A wire network of nine cells at flux 1/10 per square

· 1 2 · ·
· · 3 4 5
6 3 3 · 7
8 3 9 · ·
8 · · · ·

Equal digits mark the unit squares of one cell, and thin wires follow the cells' outlines. With f = 1/10 flux quanta per square, bound the lowest eigenvalue λ of (−i d/ds − a)², where a is the vector potential along a wire and junctions are Kirchhoff. In a superconductor, λ sets the Little–Parks shift of Tc.

Bounds are rounded outwards (lower ones down, upper ones up). Percentages come from the printed bounds.

From the picture's lower left corner, the junctions are at A(2, 5), B(2, 4), C(3, 4), D(4, 4), E(1, 3), F(3, 3), G(4, 3), H(5, 3), I(0, 2), J(1, 2), K(3, 2), L(1, 1), M(2, 1). A ring of length P whose flux is δ from an integer costs at least (2πδ/P)². Share out each wire's kinetic energy among rings:

cells enclosed | wires | P | flux | level | share | share×level ≥
1 | AB AB′ | 4 | 1/10 | π²/400 | 7/12 | 0.0143
2 | AB AC BC | 4 | 1/10 | π²/400 | 1/4 | 0.0061
4 | CD CF DG FG | 4 | 1/10 | π²/400 | 1/12 | 0.0020
6 | EI EJ IJ | 4 | 1/10 | π²/400 | 5/12 | 0.0102
7 | GH GH′ | 4 | 1/10 | π²/400 | 1/3 | 0.0082
8 | IJ IL JL | 6 | 1/5 | π²/225 | 1/3 | 0.0146
9 | KM KM′ | 4 | 1/10 | π²/400 | 3/4 | 0.0185
1, 2 | AB′ AC BC | 6 | 1/5 | π²/225 | 5/12 | 0.0182
2, 3 | AB AC BE CF EJ FK JL KM′ LM | 12 | 1/2 | π²/144 | 1/12 | 0.0057
3, 4 | BC BE CD DG EJ FG FK JL KM′ LM | 12 | 1/2 | π²/144 | 1/12 | 0.0057
3, 6 | BC BE CF EI FK IJ JL KM′ LM | 12 | 1/2 | π²/144 | 1/12 | 0.0057
3, 9 | BC BE CF EJ FK JL KM LM | 10 | 1/2 | π²/100 | 1/12 | 0.0082
4, 5 | CD CF DH FG GH | 6 | 1/5 | π²/225 | 1/2 | 0.0219
5, 7 | DG DH GH′ | 6 | 1/5 | π²/225 | 1/2 | 0.0219
6, 8 | EI EJ IL JL | 8 | 3/10 | 9π²/1600 | 1/4 | 0.0138
2, 3, 9 | AB AC BE CF EJ FK JL KM LM | 12 | 3/5 | π²/225 | 1/12 | 0.0036
3, 6, 8, 9 | BC BE CF EI FK IL KM LM | 14 | 4/5 | π²/1225 | 1/12 | 0.0006

No wire's shares may exceed 1 in all, and each wire collects share×level from every ring through it. The phase θ is for later.

wire | cells beside it | ℓ | θ = 2πf∫x dy | share used | cost per probability
AB | 1, 2 | 1 | −2π/5 | 1 | 0.0143 + 0.0061 + 0.0057 + 0.0036 = 0.0297
AB′ | 1 | 3 | −π/5 | 1 | 0.0143 + 0.0182 = 0.0325
AC | 2 | 2 | −3π/5 | 5/6 | 0.0061 + 0.0182 + 0.0057 + 0.0036 = 0.0336
BC | 2, 3 | 1 | 0 | 1 | 0.0061 + 0.0182 + 0.0057 + 0.0057 + 0.0082 + 0.0006 = 0.0445
BE | 3 | 2 | −2π/5 | 1/2 | 0.0057 + 0.0057 + 0.0057 + 0.0082 + 0.0036 + 0.0006 = 0.0295
CD | 4 | 1 | 0 | 2/3 | 0.0020 + 0.0057 + 0.0219 = 0.0296
CF | 3, 4 | 1 | −3π/5 | 1 | 0.0020 + 0.0057 + 0.0057 + 0.0082 + 0.0219 + 0.0036 + 0.0006 = 0.0477
DG | 4, 5 | 1 | −4π/5 | 2/3 | 0.0020 + 0.0057 + 0.0219 = 0.0296
DH | 5 | 2 | −π | 1 | 0.0219 + 0.0219 = 0.0438
EI | 6 | 2 | 0 | 5/6 | 0.0102 + 0.0057 + 0.0138 + 0.0006 = 0.0303
EJ | 3, 6 | 1 | −π/5 | 1 | 0.0102 + 0.0057 + 0.0057 + 0.0082 + 0.0138 + 0.0036 = 0.0472
FG | 4 | 1 | 0 | 2/3 | 0.0020 + 0.0057 + 0.0219 = 0.0296
FK | 3 | 1 | −3π/5 | 1/2 | 0.0057 + 0.0057 + 0.0057 + 0.0082 + 0.0036 + 0.0006 = 0.0295
GH | 5, 7 | 1 | 0 | 5/6 | 0.0082 + 0.0219 = 0.0301
GH′ | 7 | 3 | π/5 | 5/6 | 0.0082 + 0.0219 = 0.0301
IJ | 6, 8 | 1 | 0 | 5/6 | 0.0102 + 0.0146 + 0.0057 = 0.0305
IL | 8 | 4 | π/5 | 2/3 | 0.0146 + 0.0138 + 0.0006 = 0.0290
JL | 3, 8 | 1 | −π/5 | 1 | 0.0146 + 0.0057 + 0.0057 + 0.0057 + 0.0082 + 0.0138 + 0.0036 = 0.0573
KM | 9 | 2 | −3π/5 | 1 | 0.0185 + 0.0082 + 0.0036 + 0.0006 = 0.0309
KM′ | 3, 9 | 2 | −2π/5 | 1 | 0.0185 + 0.0057 + 0.0057 + 0.0057 = 0.0356
LM | 3 | 1 | 0 | 1/2 | 0.0057 + 0.0057 + 0.0057 + 0.0082 + 0.0036 + 0.0006 = 0.0295

The cheapest wire bounds the whole, so λ ≥ 0.0290, set by IL. From above, London's trial state has constant modulus. If its phase winds (0, 0, 1, 0, 0, 0, 0, 0, 0) times around the cells, its loop currents 2πj obey Kirchhoff's equations, with lengths as resistances and winding − flux as the source:

4j₁ − j₂ = −1/10
−j₁ + 4j₂ − j₃ = −1/10
−j₂ + 10j₃ − j₄ − j₆ − j₈ − 2j₉ = 1 − 2/5
−j₃ + 4j₄ − j₅ = −1/10
−j₄ + 4j₅ − j₇ = −1/10
−j₃ + 4j₆ − j₈ = −1/10
−j₅ + 4j₇ = −1/10
−j₃ − j₆ + 6j₈ = −1/5
−2j₃ + 4j₉ = −1/10

Thus j ≈ (−0.029917, −0.019669, 0.051240, −0.021989, −0.039197, −0.019188, −0.034799, −0.027991, 0.000620), and Σj×(right side) ≈ 0.052756. Times 4π², over the total length 34, this gives λ ≤ 0.06126. The windings (0, 0, 0, 0, 0, 0, 0, 0, 0) give the next-lowest value, 0.08844.

Solving on each wire gives an exact count. The levels below k² number Σ⌊kℓ/π⌋ plus the negative pivots of the Hermitian matrix with diagonal Σ cot kℓ and off-diagonals −Σexp(iθ)/sin kℓ.

Here every kℓ is below π, so only the pivots count.

k | pivots, A to M | count
0.2412 | 7.11, 6.95, 9.12, 8.12, 6.82, 9.68, 8.49, 1.62, 5.92, 4.42, 3.09, 3.35, 0.0030 | 0
0.2413 | 7.10, 6.94, 9.12, 8.11, 6.82, 9.68, 8.48, 1.61, 5.92, 4.42, 3.08, 3.34, −0.0067 | 1

The count gives 0.058177 ≤ λ ≤ 0.058226. The rings reach 50% of that upper bound, and London's exceeds it by 5.2%.

The three methods at this and other fields:

flux f | rings' bound, best shares | λ | London's bound | windings
1/16 | 0.0175 | 0.0334 to 0.0335 | 0.0346 | (0, 0, 0, 0, 0, 0, 0, 0, 0)
1/10 | 0.0305 | 0.058177 to 0.058226 | 0.0613 | (0, 0, 1, 0, 0, 0, 0, 0, 0)
1/8 | 0.0379 | 0.0666 to 0.0667 | 0.0677 | (0, 0, 1, 0, 0, 0, 0, 0, 0)
3/16 | 0.0433 | 0.122 to 0.123 | 0.133 | (0, 0, 1, 0, 0, 0, 0, 0, 0)
1/4 | 0.0629 | 0.188 to 0.189 | 0.217 | (0, 0, 1, 0, 0, 0, 0, 1, 0)
3/8 | 0.0520 | 0.180 to 0.181 | 0.342 | (0, 0, 2, 0, 1, 0, 0, 1, 0)
1/2 | 0.0748 | 0.184 to 0.185 | 0.432 | (0, 1, 2, 0, 1, 0, 0, 1, 1)